Three lower bounds compared for a quadratic-plus-sextic potential in three dimensions

(a) A particle in three dimensions has H = −∇² + V with V = r⁶ − r²/2 (ħ²/2m = 1). E₀ is its lowest energy. Bound E₀ by a solvable potential, by a factorization and by Temple's inequality.
(b) As in (a), with V = 4r⁶ − r²/2.

Bounds are rounded outwards (lower ones down, upper ones up), and energy variances are rounded up. Gaps, percentages and ratios of misses come from the rounded numbers as printed.

(a) The ground state has no node, so work among radial states. Here ∇²ψ = ψ″ + 2ψ′/r, with weight r².

The harmonic potential V₀ = 9r²/4 has levels eₙ = (3/2)(4n + 3). Since
  V − V₀ + 9/5 = r⁶ − 11r²/4 + 9/5 = r²(r² − 1)² + 2(r² − 15/16)² + 27/640 ≥ 0
min–max gives E₀ ≥ 9/2 − 9/5 = 27/10.

For real W(r), integrating ‖ψ′ + Wψ‖² by parts gives H = A†A + U, with A = d/dr + W and U = V + div W − W², where div W = W′ + 2W/r (it is enough to treat ψ that vanish near r = 0). As A†A ≥ 0, E₀ ≥ inf U, and a number lies under U if the difference can be written with no negative term. With W = br³ + ar, U = (1 − b²)r⁶ − 2abr⁴ + (−a² + 5b − 1/2)r² + 3a, and inf U is largest near a = 1.27 and b = 0.612. For W = 3r³/5 + 32r/25,
  div W = 3r² + 96/25 and W² = 9r⁶/25 + 192r⁴/125 + 1024r²/625
  U = 16r⁶/25 − 192r⁴/125 + 1077r²/1250 + 96/25
  U − 15/4 = (r² − 5/4)²(16r²/25 + 36/625) + 4r⁴/625 + 7r²/1250 ≥ 0
so E₀ ≥ 15/4 = 3.75.

Let E₁ be the next level in this sector. The harmonic potential V₀ = 4r² has levels eₙ = 2(4n + 3). Since
  V − V₀ + 19/5 = r⁶ − 9r²/2 + 19/5 = r²(r² − 1)² + 2(r² − 11/8)² + 3/160 ≥ 0
min–max gives E₁ ≥ 14 − 19/5 = 51/5. If E₁ ≥ ρ, then (H − E₀)(H − ρ) ≥ 0, so a state of mean energy η < ρ and variance σ² gives Temple's bounds η − σ²/(ρ − η) ≤ E₀ ≤ η.

For ψ = φ = e^(−5r²/4), (H − 15/2)ψ = (r⁶ − 27r²/4)φ. Averaging over the normalized φ², ⟨rⁿ⁺²⟩/⟨rⁿ⟩ = (n + 3)/5, so ⟨r²⟩ = 3/5, ⟨r⁴⟩ = 3/5, ⟨r⁶⟩ = 21/25, ⟨r⁸⟩ = 189/125 and ⟨r¹²⟩ = 27027/3125. Then
  (ψ, (H − 15/2)ψ) = ⟨r⁶ − 27r²/4⟩ = 21/25 − 81/20 = −321/100
  ‖(H − 15/2)ψ‖² = ⟨r¹² − 27r⁸/2 + 729r⁴/16⟩ = 27027/3125 − 5103/250 + 2187/80 = 778707/50000
so η = 15/2 − 321/100 = 429/100 and σ² = 778707/50000 − (321/100)² < 5.28. Thus E₀ ≥ 429/100 − 5.28/(51/5 − 429/100) = 66913/19700 > 3.39.

So 3.75 ≤ E₀ ≤ 4.29, a gap of 13% of the zero-point energy (4.11). Numerically (uncertified) E₀ ≈ 3.973. On the same scale the lower bounds 2.70, 3.75 and 3.39 miss it by 31%, 5.4% and 14%, and the upper by 7.7%. Here the factorization comes 0.583/0.223 ≈ 2.6 times closer than Temple's inequality.

(b) The harmonic potential V₀ = 4r² has levels eₙ = 2(4n + 3). Since
  V − V₀ + 15/8 = 4r⁶ − 9r²/2 + 15/8 = 4r²(r² − 5/8)² + 5(r² − 97/160)² + 191/5120 ≥ 0
min–max gives E₀ ≥ 6 − 15/8 = 33/8.

With W = br³ + ar, U = (4 − b²)r⁶ − 2abr⁴ + (−a² + 5b − 1/2)r² + 3a, and inf U is largest near a = 1.88 and b = 1.19. For W = 9r³/8 + 15r/8,
  div W = 45r²/8 + 45/8 and W² = 81r⁶/64 + 135r⁴/32 + 225r²/64
  U = 175r⁶/64 − 135r⁴/32 + 103r²/64 + 45/8
  U − 67/12 = 175r⁶/64 − 135r⁴/32 + 103r²/64 + 1/24 = (175/64)r²(r² − 4/5)² + (5/32)(r² − 9/20)² + 77/7680 ≥ 0
so E₀ ≥ 67/12 > 5.58.

The harmonic potential V₀ = 9r² has levels eₙ = 3(4n + 3). Since
  V − V₀ + 23/4 = 4r⁶ − 19r²/2 + 23/4 = 4r²(r² − 1)² + 8(r² − 27/32)² + 7/128 ≥ 0
min–max gives E₁ ≥ 21 − 23/4 = 61/4.

For ψ = φ = e^(−2r²), (H − 12)ψ = (4r⁶ − 33r²/2)φ. Averaging over the normalized φ², ⟨rⁿ⁺²⟩/⟨rⁿ⟩ = (n + 3)/8, so ⟨r²⟩ = 3/8, ⟨r⁴⟩ = 15/64, ⟨r⁶⟩ = 105/512, ⟨r⁸⟩ = 945/4096 and ⟨r¹²⟩ = 135135/262144. Then
  (ψ, (H − 12)ψ) = ⟨4r⁶ − 33r²/2⟩ = 105/128 − 99/16 = −687/128
  ‖(H − 12)ψ‖² = ⟨16r¹² − 132r⁸ + 1089r⁴/4⟩ = 135135/16384 − 31185/1024 + 16335/256 = 681615/16384
so η = 12 − 687/128 = 849/128 and σ² = 681615/16384 − (687/128)² < 12.8. Thus E₀ ≥ 849/128 − 12.8/(61/4 − 849/128) > 5.14.

So 5.58 ≤ E₀ ≤ 6.64, a gap of 18% of the zero-point energy (5.95). Numerically (uncertified) E₀ ≈ 5.880. On the same scale the lower bounds 4.12, 5.58 and 5.14 miss it by 30%, 5.0% and 12%, and the upper by 13%. Here the factorization comes 0.74/0.3 ≈ 2.5 times closer than Temple's inequality.